Conserved strings in a cluster–Ising model on a star with four arms

Each site has a spin ½ with Pauli matrices X, Y, Z, and a string is a product of these. Find the lowest eigenvalue E₀, and the next, of
  (a) H = −X₁Z₂Z₃Z₄Z₅ − Z₁X₂ − Z₁X₃ − Z₁X₄ − Z₁X₅ + X₁X₂ + X₁X₃ + X₁X₄ + X₁X₅
  (b) H = −3X₁Z₂Z₃Z₄Z₅ − 3Z₁X₂ − 3Z₁X₃ − 3Z₁X₄ − 3Z₁X₅ + 2X₁X₂ + 2X₁X₃ + 2X₁X₄ + 2X₁X₅
  (c) H = −3X₁Z₂Z₃Z₄Z₅ − 3Z₁X₂ − Z₁X₃ − Z₁X₄ − Z₁X₅ + X₁X₂ + X₁X₃ + X₁X₄ + X₁X₅
  (d) H = −2X₁Z₂Z₃Z₄Z₅ − 2Z₁X₂ − 2Z₁X₃ − 2Z₁X₄ − 2Z₁X₅ − 3X₁X₂ − 3X₁X₃ − 3X₁X₄ − 3X₁X₅

Lower bounds are rounded down. Percentages come from the rounded numbers as printed.

(a) A sum Σ aP of mutually anticommuting strings squares to Σ a², so it is at least −√(Σ a²). Splitting the terms into such groups,
  X₁X₂ − Z₁X₂ ≥ −√(1 + 1) = −√2
  X₁X₃ − Z₁X₃ ≥ −√(1 + 1) = −√2
  X₁X₄ − Z₁X₄ ≥ −√(1 + 1) = −√2
  X₁X₅ − Z₁X₅ ≥ −√(1 + 1) = −√2
  −X₁Z₂Z₃Z₄Z₅ ≥ −1
and E₀ ≥ −1 − 4√2 ≥ −6.6569.

The independent strings q₁ = X₂X₃, q₂ = X₂X₄, q₃ = X₂X₅ and q₄ = Y₁Y₂Z₃Z₄Z₅ commute with each other and with every term, so each can be set to ±1. Since X₁Z₂Z₃Z₄Z₅ = q₄·Z₁X₂, Z₁X₃ = q₁·Z₁X₂, Z₁X₄ = q₂·Z₁X₂, Z₁X₅ = q₃·Z₁X₂, X₁X₃ = q₁·X₁X₂, X₁X₄ = q₂·X₁X₂, X₁X₅ = q₃·X₁X₂,
  H = (−q₄ − 1 − q₁ − q₂ − q₃)Z₁X₂ + (1 + q₁ + q₂ + q₃)X₁X₂.
Here Z₁X₂ and X₁X₂ anticommute. In a sector their sum is traceless, and gives a square root with either sign.

Each row is a sector. Its lowest level is the constant, if any, minus the length of each vector of coefficients.
q₁ q₂ q₃ q₄ | coefficients of Z₁X₂, X₁X₂ | lowest level
+ + + + | (−5, 4) | −√41 ≈ −6.403
+ + + − | (−3, 4) | −5
+ + − + | (−3, 2) | −√13 ≈ −3.606
+ + − − | (−1, 2) | −√5 ≈ −2.236
+ − + + | (−3, 2) | −√13 ≈ −3.606
+ − + − | (−1, 2) | −√5 ≈ −2.236
+ − − + | (−1, 0) | −1
+ − − − | (1, 0) | −1
− + + + | (−3, 2) | −√13 ≈ −3.606
− + + − | (−1, 2) | −√5 ≈ −2.236
− + − + | (−1, 0) | −1
− + − − | (1, 0) | −1
− − + + | (−1, 0) | −1
− − + − | (1, 0) | −1
− − − + | (1, −2) | −√5 ≈ −2.236
− − − − | (3, −2) | −√13 ≈ −3.606

Each choice of the q's and of the roots' signs holds one state. So E₀ = −√41 ≈ −6.4031, with one state. The next level is −5, and the gap is −5 + √41 ≈ 1.4031. The first bound was 4.0% too low.

(b) Grouping the terms,
  2X₁X₂ − 3Z₁X₂ ≥ −√(4 + 9) = −√13
  2X₁X₃ − 3Z₁X₃ ≥ −√(4 + 9) = −√13
  2X₁X₄ − 3Z₁X₄ ≥ −√(4 + 9) = −√13
  2X₁X₅ − 3Z₁X₅ ≥ −√(4 + 9) = −√13
  −3X₁Z₂Z₃Z₄Z₅ ≥ −3
and E₀ ≥ −3 − 4√13 ≥ −17.4223.

As before,
  H = (−3q₄ − 3 − 3q₁ − 3q₂ − 3q₃)Z₁X₂ + (2 + 2q₁ + 2q₂ + 2q₃)X₁X₂.

q₁ q₂ q₃ q₄ | coefficients of Z₁X₂, X₁X₂ | lowest level
+ + + + | (−15, 8) | −17
+ + + − | (−9, 8) | −√145 ≈ −12.042
+ + − + | (−9, 4) | −√97 ≈ −9.849
+ + − − | (−3, 4) | −5
+ − + + | (−9, 4) | −√97 ≈ −9.849
+ − + − | (−3, 4) | −5
+ − − + | (−3, 0) | −3
+ − − − | (3, 0) | −3
− + + + | (−9, 4) | −√97 ≈ −9.849
− + + − | (−3, 4) | −5
− + − + | (−3, 0) | −3
− + − − | (3, 0) | −3
− − + + | (−3, 0) | −3
− − + − | (3, 0) | −3
− − − + | (3, −4) | −5
− − − − | (9, −4) | −√97 ≈ −9.849

Each choice of the q's and of the roots' signs holds one state. So E₀ = −17, with one state. The next level is −√145, and the gap is 17 − √145 ≈ 4.9584. The first bound was 2.5% too low.

(c) Grouping the terms,
  X₁X₂ − 3Z₁X₂ ≥ −√(1 + 9) = −√10
  X₁X₃ − Z₁X₃ ≥ −√(1 + 1) = −√2
  X₁X₄ − 3X₁Z₂Z₃Z₄Z₅ ≥ −√(1 + 9) = −√10
  X₁X₅ − Z₁X₅ ≥ −√(1 + 1) = −√2
  −Z₁X₄ ≥ −1
and E₀ ≥ −1 − 2√2 − 2√10 ≥ −10.1530.

As before,
  H = (−3q₄ − 3 − q₁ − q₂ − q₃)Z₁X₂ + (1 + q₁ + q₂ + q₃)X₁X₂.

q₁ q₂ q₃ q₄ | coefficients of Z₁X₂, X₁X₂ | lowest level
+ + + + | (−9, 4) | −√97 ≈ −9.849
+ + + − | (−3, 4) | −5
+ + − + | (−7, 2) | −√53 ≈ −7.280
+ + − − | (−1, 2) | −√5 ≈ −2.236
+ − + + | (−7, 2) | −√53 ≈ −7.280
+ − + − | (−1, 2) | −√5 ≈ −2.236
+ − − + | (−5, 0) | −5
+ − − − | (1, 0) | −1
− + + + | (−7, 2) | −√53 ≈ −7.280
− + + − | (−1, 2) | −√5 ≈ −2.236
− + − + | (−5, 0) | −5
− + − − | (1, 0) | −1
− − + + | (−5, 0) | −5
− − + − | (1, 0) | −1
− − − + | (−3, −2) | −√13 ≈ −3.606
− − − − | (3, −2) | −√13 ≈ −3.606

Each choice of the q's and of the roots' signs holds one state. So E₀ = −√97 ≈ −9.8489, with one state. The next level is −√53, and the gap is −√53 + √97 ≈ 2.5687. The first bound was 3.1% too low.

(d) Grouping the terms,
  −3X₁X₂ − 2Z₁X₂ ≥ −√(9 + 4) = −√13
  −3X₁X₃ − 2Z₁X₃ ≥ −√(9 + 4) = −√13
  −3X₁X₄ − 2Z₁X₄ ≥ −√(9 + 4) = −√13
  −3X₁X₅ − 2Z₁X₅ ≥ −√(9 + 4) = −√13
  −2X₁Z₂Z₃Z₄Z₅ ≥ −2
and E₀ ≥ −2 − 4√13 ≥ −16.4223.

As before,
  H = (−2q₄ − 2 − 2q₁ − 2q₂ − 2q₃)Z₁X₂ + (−3 − 3q₁ − 3q₂ − 3q₃)X₁X₂.

q₁ q₂ q₃ q₄ | coefficients of Z₁X₂, X₁X₂ | lowest level
+ + + + | (−10, −12) | −2√61 ≈ −15.620
+ + + − | (−6, −12) | −6√5 ≈ −13.416
+ + − + | (−6, −6) | −6√2 ≈ −8.485
+ + − − | (−2, −6) | −2√10 ≈ −6.325
+ − + + | (−6, −6) | −6√2 ≈ −8.485
+ − + − | (−2, −6) | −2√10 ≈ −6.325
+ − − + | (−2, 0) | −2
+ − − − | (2, 0) | −2
− + + + | (−6, −6) | −6√2 ≈ −8.485
− + + − | (−2, −6) | −2√10 ≈ −6.325
− + − + | (−2, 0) | −2
− + − − | (2, 0) | −2
− − + + | (−2, 0) | −2
− − + − | (2, 0) | −2
− − − + | (2, 6) | −2√10 ≈ −6.325
− − − − | (6, 6) | −6√2 ≈ −8.485

Each choice of the q's and of the roots' signs holds one state. So E₀ = −2√61 ≈ −15.6205, with one state. The next level is −6√5, and the gap is −6√5 + 2√61 ≈ 2.2041. The first bound was 5.1% too low.